How much frustration a ferromagnet on the simplex-decorated quartz net survives, J = (−0.5, J₂, −1, −1)

Spins 1/2 sit on the infinite quartz net with every site replaced by a fully connected group of sites, one for each of its bonds. Its 3D cell has twelve sites (A1 to A12), and A12(−1,−1,0) is A12 shifted by (−1,−1,0) cells. Each cell's 24 bonds form four symmetry classes:
class 1, J₁ = −0.5: A1–A3, A2–A9, A4–A7, A5–A11, A6–A10, A8–A12 (making dimers)
class 2, J₂ > 0: A1–A12, A2–A4, A3–A8, A5–A6, A7–A9, A10–A11 (making dimers)
class 3, J₃ = −1: A1–A8, A2–A7, A3–A12, A4–A9, A5–A10, A6–A11 (making dimers)
class 4, J₄ = −1: A1–A2, A3–A5, A4–A12(−1,−1,0), A6–A8(0,−1,0), A7–A10(−1,0,−1), A9–A11(0,0,−1) (making dimers)
H = Σ J Sᵢ·Sⱼ counts each bond once, with ħ = 1. Bound J₂*, the largest J₂ at which the fully polarized state is a ground state.

Bounds are rounded outwards (lower ones down, upper ones up). Gaps and percentages come from the printed bounds.

Let p₁, p₂, p₃, p₄ average the singlet projector Π = 1/4 − S·S by class. A cell's energy exceeds the polarized state's by 3p₁ − 6J₂p₂ + 6p₃ + 6p₄. Three spins obey aΠ₁₂ + bΠ₂₃ ≥ Π₁₃/(1/a + 1/b) for a, b > 0, like conductances in series. The path A1–A8–A12 spans a class-2 bond. Sharing each ferromagnetic coupling among that path's symmetry copies gives 1/2 to its one class-1 bond and 1 to its one class-3 bond. So J₂* ≥ 1/(2 + 1) = 1/3.

To test magnons of long wavelength, tilt the spins by small angles proportional to u = 0, 0, 1, 0, 1, 0, 0, 0, 0, 1, 0, 1 on A1, A2, A3, A4, A5, A6, A7, A8, A9, A10, A11, A12, growing by 1, 0 and 0 per cell along the axes. A bond's Π is then proportional to (Δu)², and by class Σ(Δu)² is 4 × 1² = 4, 4 × 1² = 4, 0 and 0. So J₂* ≤ (0.5 × 4)/4 = 1/2 = 0.5.

Each of these optimized states lies below the polarized one for J₂ over its entry, by interval arithmetic.
state | J₂* ≤
two magnons over 3000 nearby relative positions, with Bloch phases (0°, 0°, 0°) per cell | 0.492
24 unentangled spins, repeated by (1,0,0) (0,1,0) (0,0,2), with p₂ = 0.50 | 0.501
one 16-site and one 8-site cluster, repeated by (1,0,0) (0,1,0) (0,0,2), with p₂ = 0.68 | 0.432
one 16-site and one 8-site cluster joined by six 4-site gates, repeated by (1,0,0) (0,1,0) (0,0,2), with p₂ = 0.69 | 0.430
A search for compact bound states of three or four magnons found none that beats one magnon.

Spread the coefficients of 3p₁ − 6J₂p₂ + 6p₃ + 6p₄ over a cluster to make an operator W, perhaps with added terms whose weights cancel over equivalent places. If W ≥ 0, then summing its symmetry copies shows that no state lies below the polarized one, so J₂* ≥ J₂. Here are six of 50 clusters tried with tuned weights, each the best trade-off of bound and simplicity in its size range, except III, picked as a weaker contrast:
I, a class-1 bond with its four neighbours: A1, A3, A8, A12, A2, A5
II, a class-4 bond with its six neighbours: A1, A2, A3, A9, A4, A12, A7, A8
III, a tetrahedron with its four neighbours: A1, A3, A8, A12, A2, A5, A6(0,1,0), A4(1,1,0)
IV, A1 with its four neighbours and six further sites: A1, A3, A12, A8, A2, A9, A4, A7, A5, A4(1,1,0), A11(0,0,−1)
V, a class-4 bond with its six neighbours and four further sites: A1, A2, A3, A9, A4, A12, A7, A8, A5, A11(0,0,−1), A4(1,1,0), A12(−1,−1,0)
VI, a class-2 bond with its four neighbours and eight further sites: A1, A12, A3, A8, A2, A4(1,1,0), A9, A7(1,1,0), A4, A2(1,1,0), A7, A9(1,1,0), A5, A6(0,1,0)
The table has the best J₂ at which a search by Newton's method certified each, to 0.001, with the number of free weights in brackets.
cluster | sites | equal weights | tuned weights | added pair terms | added four-site terms | gap relative to 0.430 | seconds
I | 6 | 0.378 | 0.382 (1) | none free | none free | 11% | 0.3
II | 8 | 0.370 | 0.388 (3) | none free | none free | 9.8% | 0.7
III | 8 | 0.385 | none free | none free | none free | 10% | 0.3
IV | 11 | 0.388 | 0.397 (12) | 0.400 (31) | not run | 7.0% | 20
V | 12 | 0.393 | 0.398 (5) | 0.402 (11) | not run | 6.5% | 7
VI | 14 | 0.377 | 0.400 (8) | 0.402 (18) | not run | 6.5% | 28

At J₂ = 0.39, number the sites of IV from 1 to 11 and share out these weights evenly:
Π, class 1, total 3: 1 over 1–2; 0.6 over 3–4; 0.9 over 5–6; 0.5 over 7–8
Π, class 2, total −2.34: −0.84 over 1–3; −0.4 over 2–4; −0.7 over 5–7; −0.4 over 6–8
Π, class 3, total 6: 1.6 over 1–4; 1.6 over 2–3; 1.3 over 5–8; 1.5 over 6–7
Π, class 4, total 6: 3.9 over 1–5; 0.7 over 2–9; 0.6 over 3–10; 0.8 over 6–11
Interval Cholesky factorization proves W ≥ 0.010 outside the polarized multiplet, where it vanishes, so J₂* ≥ 0.39. The table's 0.397 comes from a separate certificate at that J₂, with the weights tuned to seven decimals.

The best lower bound is the table's entry for V with added pair terms, whose certificate isn't printed. So 0.402 ≤ J₂* ≤ 0.430. Cluster V closes 71% of the distance from 1/3 to 0.430. The softest single magnon found would put the threshold at 0.500, which the state of one 16-site and one 8-site cluster joined by six 4-site gates proves too high by at least 0.070.